Replacing the long-range repulsion in an acyclic C₁₂H₁₄ non-Kekulé diradical by a short-range lower bound

The molecule is C₁₂H₁₄, with the SMILES [CH2]C(=C)C(=C)C([CH2])=CC=CC=C. Its 12 carbons, numbered in that order, have one π orbital each, and the 11 bonds are 1–2–3, 4–5, 6–7, 8–9–10–11–12, 2–4, 4–6 and 6–8. The Hamiltonian is H = −t Σ hᵢⱼ + U Σ nᵢ↑nᵢ↓ + Σ Vᵢⱼ(nᵢ − 1)(nⱼ − 1), where hᵢⱼ = Σσ (c†ᵢσ cⱼσ + h.c.) hops along a bond. Here t = 2.4 eV and U = 11.26 eV. The geometry is idealized as flat, with bonds of 1.4 Å and 120° angles; 1–2–4–6, 2–4–6–8, 4–6–8–9, 6–8–9–10, 8–9–10–11 and 9–10–11–12 are trans. The last sum has each pair of atoms once. At r Å apart, Vᵢⱼ is Ohno's form U/√(1 + (Ur/14.4)²) rounded to 0.01 eV, which at the shortest distances gives 7.59 eV at 1.40 Å, 5.25 eV at 2.425 Å and 4.68 eV at 2.80 Å.

E₀ is the lowest energy of this finite Pariser–Parr–Pople model with 12 π electrons. How much of the repulsion can a short-range model keep, while staying below it as an operator?

Bounds are rounded outwards (lower ones down, upper ones up), and the uniform repulsion W is rounded down. Errors come from the printed numbers.

Up to one-body terms the repulsion is ½Σᵢⱼ Vᵢⱼnᵢnⱼ, with Vᵢᵢ = U. Some of its rows are:
atom 1: 11.26, 7.59, 5.25, 5.25, 4.68, 3.67, 3.28, 2.87, 2.31, 1.95, 1.67, 1.47
atom 2: 7.59, 11.26, 7.59, 7.59, 5.25, 5.25, 4.68, 3.67, 2.87, 2.31, 1.95, 1.67
atom 3: 5.25, 7.59, 11.26, 5.25, 3.67, 4.68, 5.25, 3.28, 2.77, 2.20, 1.92, 1.63
atom 4: 5.25, 7.59, 5.25, 11.26, 7.59, 7.59, 5.25, 5.25, 3.67, 2.87, 2.31, 1.95
atom 5: 4.68, 5.25, 3.67, 7.59, 11.26, 5.25, 3.67, 4.68, 3.28, 2.77, 2.20, 1.92
atom 6: 3.67, 5.25, 4.68, 7.59, 5.25, 11.26, 7.59, 7.59, 5.25, 3.67, 2.87, 2.31

Put xᵢ = nᵢ − 1, so that Σxᵢ = 0; all eigenvalues below are on such neutral vectors. If V − W is positive semidefinite on them, dropping ½x·(V − W)x can only lower the energy. This is Onsager's argument, and it leaves the repulsion W and a one-body potential. The simpler model's ground state, tried in the full H, also gives an upper bound. A uniform on-site W can be as large as V's least eigenvalue, 1.760 eV, whose charge pattern is (0.14, −0.42, 0.12, 0.58, −0.23, −0.52, 0.17, 0.28, −0.13, 0.03, −0.001, −0.01). With W = 1.75 eV, the dropped term's mean in H's numerical ground state is spread over V's eigenvectors as follows.

eigenvalue v | ⟨x²⟩ along it | ½(v − 1.75)⟨x²⟩
1.760 | 0.6537 | 0.003
2.262 | 0.6198 | 0.159
2.573 | 0.5800 | 0.239
3.195 | 0.5239 | 0.379
4.266 | 0.4944 | 0.622
4.773 | 0.3236 | 0.489
5.385 | 0.2553 | 0.464
7.925 | 0.1566 | 0.484
9.102 | 0.1668 | 0.613
13.339 | 0.0768 | 0.445
23.030 | 0.0304 | 0.323

A small semidefinite program then chooses, for each of three ranges, a W that is positive semidefinite on neutral vectors and makes that mean nearly least, and V − W ⪰ 0 is checked exactly after rounding. The longest-ranged W is not shown. The table has each entry where some W isn't 0.

atom or pair | V | W on-site | W up to one bond
1 | 11.26 | 4.37 | 5.41
2 | 11.26 | 0.96 | 4.36
3 | 11.26 | 4.20 | 4.53
4 | 11.26 | 1.12 | 3.72
5 | 11.26 | 3.82 | 5.21
6 | 11.26 | 0.79 | 3.59
7 | 11.26 | 3.82 | 4.54
8 | 11.26 | 2.51 | 4.34
9 | 11.26 | 1.45 | 3.99
10 | 11.26 | 3.15 | 3.13
11 | 11.26 | 1.04 | 4.51
12 | 11.26 | 5.51 | 6.94
1–2 | 7.59 | 0 | 1.64
2–3 | 7.59 | 0 | 1.48
2–4 | 7.59 | 0 | 1.18
4–5 | 7.59 | 0 | 1.17
4–6 | 7.59 | 0 | 1.06
6–7 | 7.59 | 0 | 0.95
6–8 | 7.59 | 0 | 1.30
8–9 | 7.59 | 0 | 1.33
9–10 | 7.59 | 0 | 0.83
10–11 | 7.59 | 0 | 0.63
11–12 | 7.59 | 0 | 2.42

Each interacting model's energy is certified by Barta's inequality in Lieb's cone of spin-reflection-positive states, in about 6.6 s. The best determinant found, with Sᶻ = 1, gives −21.694 eV, which is 1.425 eV above the last row's upper bound. Errors are measured from that bound, as shares of this correlation energy.

W | largest eigenvalue of V − W | dropped term's mean in H's state | Σ⟨nᵢ↑nᵢ↓⟩ in the simpler model | E₀ ≥ | E₀ ≤ | lower bound's error
none (Hartree) | 23.03 | 7.615 | degenerate | −32.804 | – | 680%
uniform on-site | 21.28 | 4.220 | 2.45 | −28.202 | −21.967 | 357%
on-site | 20.45 | 2.830 | 2.22 | −26.428 | −22.486 | 232%
up to one bond | 16.23 | 1.419 | 2.10 | −24.693 | −22.925 | 110%
up to two bonds | 9.19 | 0.790 | 2.03 | −23.978 | −23.038 | 60%
all of V | 0.00 | 0.000 | 1.94 | −23.120 | −23.119 | –

Cutting V off in the fluctuations x, while keeping the one-body potential, isn't safe. Taking U alone or U and the bonds' Vᵢⱼ as W leaves least eigenvalues of −9.50 and −11.28 eV in V − W, and gives energies of about −13.308 and −25.252 eV, the first of which is above E₀.